The order of the low levels of LiHe₂H⁶⁺ (line, R = 2 bohr)

Two electrons move in the continuum around fixed nuclei: He(1), Li, H and He(2) lie on a line in that order, with spacing R, where R = 2. In atomic units Ĥ = h₁ + h₂ + 1/r₁₂, with h = −∇²/2 − 2/r_He(1) − 3/r_Li − 1/r_H − 2/r_He(2). Energies omit the nuclear repulsion, 2/2 + 3/2 + 6/2 + 2/4 + 6/4 + 4/6 ≈ 8.167. The point group is C∞v, of whose rotations about the z axis only multiples of 45° are used to sort the states. Levels are numbered 1¹Σ⁺, 2¹Σ⁺, … in each sector. How much of their order can be proved?

Bounds are rounded outwards (lower ones down, upper ones up). Gaps come from the printed numbers.

The states of h below −1.82 are counted by the eigenvalues above 1 of its Birman–Schwinger kernel. Expanding that in 1540 Sturmians, with a bound on the rest, shows that eigenvalue number 17 is at most 0.975, so there are only 16: 8×σ + 3×π + δ. Gaussian orbitals |i⟩ approximate those, and π + 4×σ more allow for correlation. Bounds on their residuals prove h ≥ Σ eᵢ|i⟩⟨i| − 1.82(1 − P), where P projects on all 22. These are the main ones used below, with their radius about the centre of charge, their mean inverse distance from each kind of centre (which shows where they sit) and their e:

orbital | √⟨r²⟩ | ⟨1/r_He(1)⟩ | ⟨1/r_Li⟩ | ⟨1/r_H⟩ | ⟨1/r_He(2)⟩ | e
1σ | 0.956 | 0.50 | 3.00 | 0.50 | 0.25 | −6.505
2σ | 2.67 | 1.93 | 0.60 | 0.27 | 0.18 | −4.141
3σ | 2.99 | 0.19 | 0.31 | 0.69 | 1.67 | −3.664
4σ | 1.95 | 0.31 | 0.64 | 1.03 | 0.73 | −3.299
1π | 1.8 | 0.47 | 0.84 | 0.44 | 0.24 | −2.934
5σ | 2.3 | 0.83 | 0.86 | 0.35 | 0.21 | −2.646

Without repulsion a configuration has its bare energy, the sum of its e. A state with an electron outside P is only known to lie above −6.505 − 1.82 = −8.325, a ceiling on every bound from these orbitals. Bazley's projection restores part of the repulsion: by Cauchy–Schwarz, 1/r₁₂ is at least the operator that is (Q r₁₂ Q)⁻¹ on a set Q of configurations and 0 elsewhere, so that replacement lowers every level. Here Q holds all 484 products, and the true Ĥ in the same space gives upper bounds (17 s). Each gap is relative to the level's distance below the one-electron ion at −6.503.

level | leading configuration (uncertified) | its bare energy | lower | upper | gap
1¹Σ⁺ | (1σ)² 96% | −6.505 − 6.505 = −13.010 | −11.467 | −11.280 | 3.9%
1³Σ⁺ | 1σ 2σ 99% | −6.505 − 4.141 = −10.646 | −10.117 | −10.097 | 0.56%
2¹Σ⁺ | 1σ 2σ 97% | −6.505 − 4.141 = −10.646 | −10.087 | −10.053 | 0.96%
2³Σ⁺ | 1σ 3σ 96% | −6.505 − 3.664 = −10.169 | −9.888 | −9.882 | 0.18%
3¹Σ⁺ | 1σ 3σ 96% | −6.505 − 3.664 = −10.169 | −9.887 | −9.880 | 0.21%
3³Σ⁺ | 1σ 4σ 93% | −6.505 − 3.299 = −9.804 | −9.275 | −9.258 | 0.62%
4¹Σ⁺ | 1σ 4σ 89% | −6.505 − 3.299 = −9.804 | −9.235 | −9.204 | 1.1%
1³Π | 1σ 1π 95% | −6.505 − 2.934 = −9.439 | −8.771 | −8.738 | 1.5%
1¹Π | 1σ 1π 91% | −6.505 − 2.934 = −9.439 | −8.720 | −8.666 | 2.5%
4³Σ⁺ | 1σ 5σ 92% | −6.505 − 2.646 = −9.151 | −8.552 | −8.503 | 2.5%

The same calculation puts every other level at −8.485 or above, so exactly 4·1 + 1·2 + 4·3 + 1·6 = 24 states lie lower, counting each level's spin and spatial degeneracy. The proved order is 1¹Σ⁺ < 1³Σ⁺ < 2¹Σ⁺ < {2³Σ⁺, 3¹Σ⁺} < 3³Σ⁺ < 4¹Σ⁺ < 1³Π < 1¹Π < 4³Σ⁺, with overlapping enclosures in braces.

Separate Temple–Lehmann bounds with correlated Gaussians narrow 1¹Σ⁺ to [−11.2974637, −11.2974426], 1³Σ⁺ to [−10.099806, −10.099414], 2¹Σ⁺ to [−10.0585, −10.0571], 3¹Σ⁺ to [−9.8828, −9.8812], 4¹Σ⁺ to [−9.2142, −9.2101] and 1³Π to [−8.75004, −8.74837].

Where one configuration makes up at least half of both a triplet and a singlet of the same symmetry, the best of these enclosures test Hund's rule. The means are those of the pure configuration in each spin:

configuration | levels | ⟨r₁₂⟩ | ⟨1/r₁₂⟩ | singlet − triplet | lower level
1σ 2σ | 1³Σ⁺, 2¹Σ⁺ | 1.99, 1.96 | 0.553, 0.602 | [0.040914, 0.042706] | triplet
1σ 3σ | 2³Σ⁺, 3¹Σ⁺ | 3.63, 3.63 | 0.304, 0.311 | [−0.0008, 0.0068] | undecided
1σ 4σ | 3³Σ⁺, 4¹Σ⁺ | 2.27, 2.23 | 0.558, 0.640 | [0.0438, 0.0649] | triplet
1σ 1π | 1³Π, 1¹Π | 1.61, 1.50 | 0.743, 0.872 | [0.02837, 0.08404] | triplet